Which solvable potential comes closest to a sum of two powers?

In the continuum in three dimensions, H = −∇² + V(r) (ħ = 1, mass ½), with V(r) = √r − 4/r. With n radial nodes, bound the levels (n = 0, ℓ = 3), (n = 1, ℓ = 2), (n = 2, ℓ = 1) and (n = 0, ℓ = 6) by pointwise comparison with solvable potentials. Errors, in brackets, are relative to the kinetic energy.

Bounds are rounded outwards (lower ones down, upper ones up); bounds on U − W may have an extra margin. Errors and the gap come from the printed numbers.

Let U be V plus the centrifugal term. If U − W ≥ c everywhere, min–max puts each level above c plus W's level, and U − W ≤ c puts it below. Each c is proved in interval arithmetic, for rounded parameters. Only some of the forms tried are listed. On each side the last is the best, leaving aside any that barely improves on a simpler one. Errors are measured from the middle of the node count's interval.

For n = 0, ℓ = 3, U = √r − 4/r + 12/r², and a validated node count gives 2.07961 < E < 2.07962, with a kinetic energy near 1.02.
- The Coulomb form, W = s(s − 1)/r² − b/r, has the level −b²/(2n + 2s)². With s = 4 and b = 8: W = 12/r² − 8/r and U − W ≥ 2.9999, tightest at r ≈ 4.0. Adding −(8/8)² ≈ −1.0000 gives E ≥ 1.999 (7.9%).
- The Pöschl–Teller form, W = α²s(s − 1)/sinh²(αr) − α²b(b + 1) sech²(αr), has the level −α²(b − s − 2n)² if b > s + 2n. With α = 0.19, s = 3.16 and b = 7.59: W = 0.24640416/sinh²(0.19r) − 2.35365141 sech²(0.19r) and U − W ≥ 2.7774, tightest at r ≈ 2.8 and 5.2. Adding −(0.19·4.43)² ≈ −0.7085 gives E ≥ 2.068 (1.1%).
- From below, the search found no gain from moving s away from 4 in the Coulomb form.
- The oscillator form, W = s(s − 1)/r² + b²r², has the level b(4n + 2s + 1). With s = 4 and b = 0.214: W = 12/r² + 0.045796r² and U − W ≤ 0.307, tightest at r ≈ 4.6. Adding 0.214·9 ≈ 1.926 gives E ≤ 2.24 (16%).
- The trigonometric Rosen–Morse form, W = s(s − 1)α²/sin²(αr) − bα cot(αr), has the level −b²/(2n + 2s)² + α²(n + s)² inside a wall at π/α. With α = 0.18, s = 4.46 and b = 8.01: W = 0.49998384/sin²(0.18r) − 1.4418 cot(0.18r) and U − W ≤ 2.24596, tightest at r ≈ 2.9 and 5.3. Adding 0.8028² − (8.01/8.92)² ≈ −0.16188 gives E ≤ 2.0841 (0.44%).
- From above, the search found no gain from moving s away from 4 in the oscillator form.
The gap is 1.6%. This is how far the two best curves lie from U:
r | 2.1 | 3.1 | 4.3 | 5.7 | 7.3
probability inside r | 2% | 16% | 51% | 86% | 98%
Pöschl–Teller, below | 0.0353 | 0.0027 | 0.0043 | 0.0022 | 0.0523
trigonometric Rosen–Morse, above | 0.0204 | 0.0003 | 0.0018 | 0.0008 | 0.0227

For n = 1, ℓ = 2, U = √r − 4/r + 6/r², and a validated node count gives 2.2301 < E < 2.2302, with a kinetic energy near 1.06.
- Coulomb, with s = 3 and b = 8.02: W = 6/r² − 8.02/r and U − W ≥ 3.004, tightest at r ≈ 4.0. Adding −(8.02/8)² ≈ −1.005 gives E ≥ 1.99 (23%).
- Pöschl–Teller, with α = 0.21, s = 2.17 and b = 7.54: W = 0.11196549/sinh²(0.21r) − 2.83966956 sech²(0.21r) and U − W ≥ 2.6897, tightest at r ≈ 1.7 and 6.0. Adding −(0.21·3.37)² ≈ −0.5008 gives E ≥ 2.188 (4.0%).
- Oscillator, with s = 3 and b = 0.173: W = 6/r² + 0.029929r² and U − W ≤ 0.714, tightest at r ≈ 5.6. Adding 0.173·11 ≈ 1.903 gives E ≤ 2.62 (37%).
- Trigonometric Rosen–Morse, with α = 0.19, s = 3.4 and b = 7.26: W = 0.294576/sin²(0.19r) − 1.3794 cot(0.19r) and U − W ≤ 2.2277, tightest at r ≈ 1.9 and 6.3. Adding 0.836² − (7.26/8.8)² ≈ 0.0183 gives E ≤ 2.246 (1.5%).

For n = 2, ℓ = 1, U = √r − 4/r + 2/r², and a validated node count gives 2.3614 < E < 2.3615, with a kinetic energy near 1.11.
- Coulomb, with s = 2 and b = 8.03: W = 2/r² − 8.03/r and U − W ≥ 3.007, tightest at r ≈ 4.0. Adding −(8.03/8)² ≈ −1.008 gives E ≥ 1.99 (33%).
- Pöschl–Teller, with α = 0.26, s = 1.21 and b = 7.25: W = 0.01717716/sinh²(0.26r) − 4.043325 sech²(0.26r) and U − W ≥ 2.489, tightest at r ≈ 0.86 and 6.1. Adding −(0.26·2.04)² ≈ −0.281 gives E ≥ 2.20 (15%).
- Oscillator, with s = 2 and b = 0.145: W = 2/r² + 0.021025r² and U − W ≤ 1.048, tightest at r ≈ 6.7. Adding 0.145·13 ≈ 1.885 gives E ≤ 2.94 (52%).
- Trigonometric Rosen–Morse, with α = 0.21, s = 2.27 and b = 6.13: W = 0.12713589/sin²(0.21r) − 1.2873 cot(0.21r) and U − W ≤ 2.1182, tightest at r ≈ 1.0 and 6.7. Adding 0.8967² − (6.13/8.54)² ≈ 0.28884 gives E ≤ 2.408 (4.2%).

For n = 0, ℓ = 6, U = √r − 4/r + 42/r², and a validated node count gives 3.13153 < E < 3.13154, with a kinetic energy near 0.961.
- Coulomb, with s = 7 and b = 13.6: W = 42/r² − 13.6/r and U − W ≥ 4.0165, tightest at r ≈ 7.2. Adding −(13.6/14)² ≈ −0.9437 gives E ≥ 3.072 (6.2%).
- Pöschl–Teller, with α = 0.095, s = 5.84 and b = 16.4: W = 0.25509704/sinh²(0.095r) − 2.575374 sech²(0.095r) and U − W ≥ 4.13517, tightest at r ≈ 5.7 and 9.0. Adding −(0.095·10.56)² ≈ −1.00641 gives E ≥ 3.1287 (0.30%).
- Oscillator, with s = 7 and b = 0.126: W = 42/r² + 0.015876r² and U − W ≤ 1.3143, tightest at r ≈ 7.8. Adding 0.126·15 ≈ 1.8900 gives E ≤ 3.205 (7.6%).
- Trigonometric Rosen–Morse, with α = 0.11, s = 8.14 and b = 14.2: W = 0.70324716/sin²(0.11r) − 1.562 cot(0.11r) and U − W ≤ 3.09308, tightest at r ≈ 9.1. Adding 0.8954² − (14.2/16.28)² ≈ 0.04095 gives E ≤ 3.1341 (0.27%).

By these comparisons, the step from (n = 0, ℓ = 3) up to (n = 1, ℓ = 2) is between 0.103 and 0.178, which proves their order.